Finite-size gap criteria for a 6-state chain with a matrix-product ground state

On an infinite chain with the states |0⟩, |1⟩, |2⟩, |3⟩, |4⟩, |5⟩, Ω has amplitudes ⋯A(s₁)A(s₂)⋯, where
A(0) = [[0,0,0], [1,0,0], [0,1,0]]
A(1) = [[2,0,0], [0,2,0], [0,0,2]]
A(2) = [[1,0,0], [0,1,0], [0,0,2]]
A(3) = [[0,0,2], [0,0,0], [0,0,0]]
A(4) = [[0,1,0], [0,0,2], [0,0,0]]
A(5) = [[0,0,0], [0,0,0], [1,0,0]]
In H = Σhᵢ, each h projects 2 adjacent sites on the kernel of their density matrix in Ω. Bound the bulk gap Δ.

All bounds are rounded outwards (lower ones down, upper ones up). The percentage width comes from the printed bounds, as does the factor after “at least”, which is rounded down.

The entries of A(s₁)A(s₂) give the 2-site states that occur in Ω:
(1,1): 4|11⟩ + 2|12⟩ + 2|21⟩ + |22⟩ + 2|35⟩ + |40⟩
(1,2): 2|14⟩ + |24⟩ + 2|30⟩ + 2|41⟩ + |42⟩
(1,3): 4|13⟩ + 2|23⟩ + 4|31⟩ + 4|32⟩ + 2|44⟩
(2,1): 2|01⟩ + |02⟩ + 2|10⟩ + |20⟩ + 2|45⟩
(2,2): |04⟩ + 4|11⟩ + 2|12⟩ + 2|21⟩ + |22⟩ + 2|40⟩
(2,3): 2|03⟩ + 4|14⟩ + 2|24⟩ + 4|41⟩ + 4|42⟩
(3,1): |00⟩ + 2|15⟩ + 2|25⟩ + 2|51⟩ + |52⟩
(3,2): 2|01⟩ + |02⟩ + 2|10⟩ + 2|20⟩ + |54⟩
(3,3): 2|04⟩ + 4|11⟩ + 4|12⟩ + 4|21⟩ + 4|22⟩ + 2|53⟩
They span 9 of 36 dimensions. Products of length 2 span all 3×3 matrices and 3 sites have exactly 9 zero-energy states. So on any longer stretch those differ only by their end indices, and Ω is the infinite chain's only one. The range of h is the orthogonal complement, spanned by these vectors:
|05⟩; |33⟩; |34⟩; |43⟩; |50⟩; |55⟩
|00⟩ − |52⟩; |15⟩ − |25⟩; |15⟩ − |51⟩; |00⟩ − |15⟩ + |52⟩
|01⟩ − |10⟩; |02⟩ − |20⟩ + |54⟩; |01⟩ − |02⟩ − |20⟩ + |54⟩; |02⟩ + |10⟩ − |20⟩ − |45⟩ − |54⟩
|14⟩ − |41⟩; |03⟩ + |24⟩ − |42⟩; |03⟩ + |14⟩ − |24⟩ − |42⟩; |03⟩ − |14⟩ − |24⟩ + |30⟩ + |42⟩
|12⟩ − |21⟩; |04⟩ + |21⟩ − |22⟩ − |40⟩ − |53⟩; |04⟩ + |11⟩ − |12⟩ − |22⟩ − |40⟩ + |53⟩; 2|04⟩ − |12⟩ + |35⟩; |04⟩ − |11⟩ + |21⟩ − |22⟩ + |35⟩ + |40⟩ + |53⟩
|13⟩ − |31⟩; |13⟩ − |32⟩; |23⟩ − |44⟩; |13⟩ − |23⟩ − |44⟩

H² is H plus anticommutators, and only those of overlapping terms can be negative. Projectors obey {h₁,h₂} ≥ −c(h₁ + h₂), where c² is the largest eigenvalue x < 1 of h₁h₂. Its distinct blocks with such an x above 0:
On the 16 states connected to |000⟩ h₁ and h₂ have ranks 13 and 13; (x − 1)¹⁰(1102500x³ − 589789x² + 98848x − 5184) = 0; x = 0.258
On the 27 states connected to |001⟩ h₁ and h₂ have ranks 20 and 20; x = 0.284
On the 38 states connected to |003⟩ h₁ and h₂ have ranks 26 and 26; x = 0.237
On the 33 states connected to |004⟩ h₁ and h₂ have ranks 23 and 23; x = 0.265
On the 8 states connected to |005⟩ h₁ and h₂ have ranks 7 and 7; (49x − 9)(x − 1)⁶ = 0; x = 9/49
So c ≤ 0.533: H² ≥ (1 − 2c)H has coefficient −0.066 and fails.

Finite-size criteria. Let εₘ be the least nonzero level of m consecutive terms. Here ε₃ ≥ 0.2932, so for weights wⱼ the translates of (Σwⱼhⱼ)² sum to at least ε₃(Σwⱼ)²H/3, by Cauchy–Schwarz. That sum counts the products of terms n apart with weight qₙ = Σwⱼwⱼ₊ₙ. Compared with q₁H², it lacks only products of commuting terms, which are ≥ 0, and h² = h bounds its excess.
Knabe's flat weights: w = (1, 1, 1), q = (3, 2, 1), so 2H² + H ≥ (3²/3)·0.2932H, which is empty unless ε₃ > 1/3.
Gosset and Mozgunov's j(m + 1 − j): w = (3, 4, 3), q = (34, 24, 9), so 24H² + 10H ≥ (10²/3)·0.2932H, which is empty unless ε₃ > 3/10.

The transfer map E(X) = ΣA(s)XA(s)ᵀ is [[5,1,4], [1,5,4], [1,1,8]] on X₁₁,X₂₂,X₃₃, [[5,2], [1,6]] on X₁₂,X₂₃ (likewise transposed) and 6 on X₁₃ (likewise transposed). From (x − 4)⁴(x − 6)²(x − 7)²(x − 10) = 0 its top eigenvalue is λ = 10, with left eigenvector L = diag(1, 1, 4) and right R = diag(1, 1, 1). The next in modulus is 7, so the correlation length is 2.80.

One site has density matrix [[5,0,0,0,0,0], [0,24,20,0,0,0], [0,20,18,0,0,0], [0,0,0,4,0,0], [0,0,0,0,5,0], [0,0,0,0,0,4]]/60. A single mode Σₓe^(ikx)(Oₓ − ⟨O⟩)Ω is orthogonal to Ω, so Δ is at most its energy f/S, where f and S are the Fourier sums over all x of ⟨O₀†HOₓ⟩ and of the connected Cₓ = ⟨O₀†Oₓ⟩. The 9 best distinct bounds from the |s⟩⟨t| (all of these have ⟨O⟩ = 0), with k the best multiple of π/2 or π/3 for each O:
O | C₀, C₁, C₂ | f | k | S | Δ ≤
|0⟩⟨1| | 2/5, 1/30, 7/300 | 0.4871 − 0.1665 cos k | 0 | 28/45 | 0.516
|0⟩⟨2| | 3/10, 3/200, 21/2000 | 0.347 − 0.161 cos k | 0 | 2/5 | 0.465
|0⟩⟨5| | 1/15, 0, 1/750 | 0.07487 − (14/375) cos k | 0 | 11/135 | 0.461
|1⟩⟨0| | 1/12, 1/30, 7/300 | 0.0776 − 0.00747 cos k | 0 | 11/36 | 0.230
|1⟩⟨3| | 1/15, 2/75, 2/125 | 0.0621 − (16/6225) cos k | 0 | 1/5 | 0.298
|2⟩⟨0| | 1/12, 3/200, 21/2000 | 0.1068 − 0.01959 cos k | 0 | 11/60 | 0.476
|2⟩⟨3| | 1/15, 1/75, 1/125 | 0.0844 − (11/830) cos k | 0 | 2/15 | 0.534
|3⟩⟨2| | 3/10, 1/75, 1/125 | 0.35197 − 0.16023 cos k | 0 | 11/30 | 0.523
|3⟩⟨4| | 1/12, 0, 1/750 | 0.0996 − 0.0433 cos k | 0 | 53/540 | 0.574
Optimizing a plane wave of one tensor B that replaces the A's on 1, 2 sites (45, 270 parameters, 0.4 s) gives Δ ≤ 0.0561, 0.0553 at k = 0.

The lower bounds from each length follow, but no length makes a finite-size criterion positive. A semidefinite program also finds a γ for which H² − γH splits into positive m-term pieces and positive distant products, so Δ ≥ γ.
m | largest matrix | εₘ ≥ | unknowns in the program | γ | seconds
2 | 38 | 0.4670 | 61 | 0.00235 | 0.2
3 | 196 | 0.2932 | 2678 | 0.0351 | 10

So 0.0351 ≤ Δ ≤ 0.0553, a width of 37% of the upper bound. The level ε₃ exceeds Δ by a factor of at least 5.3.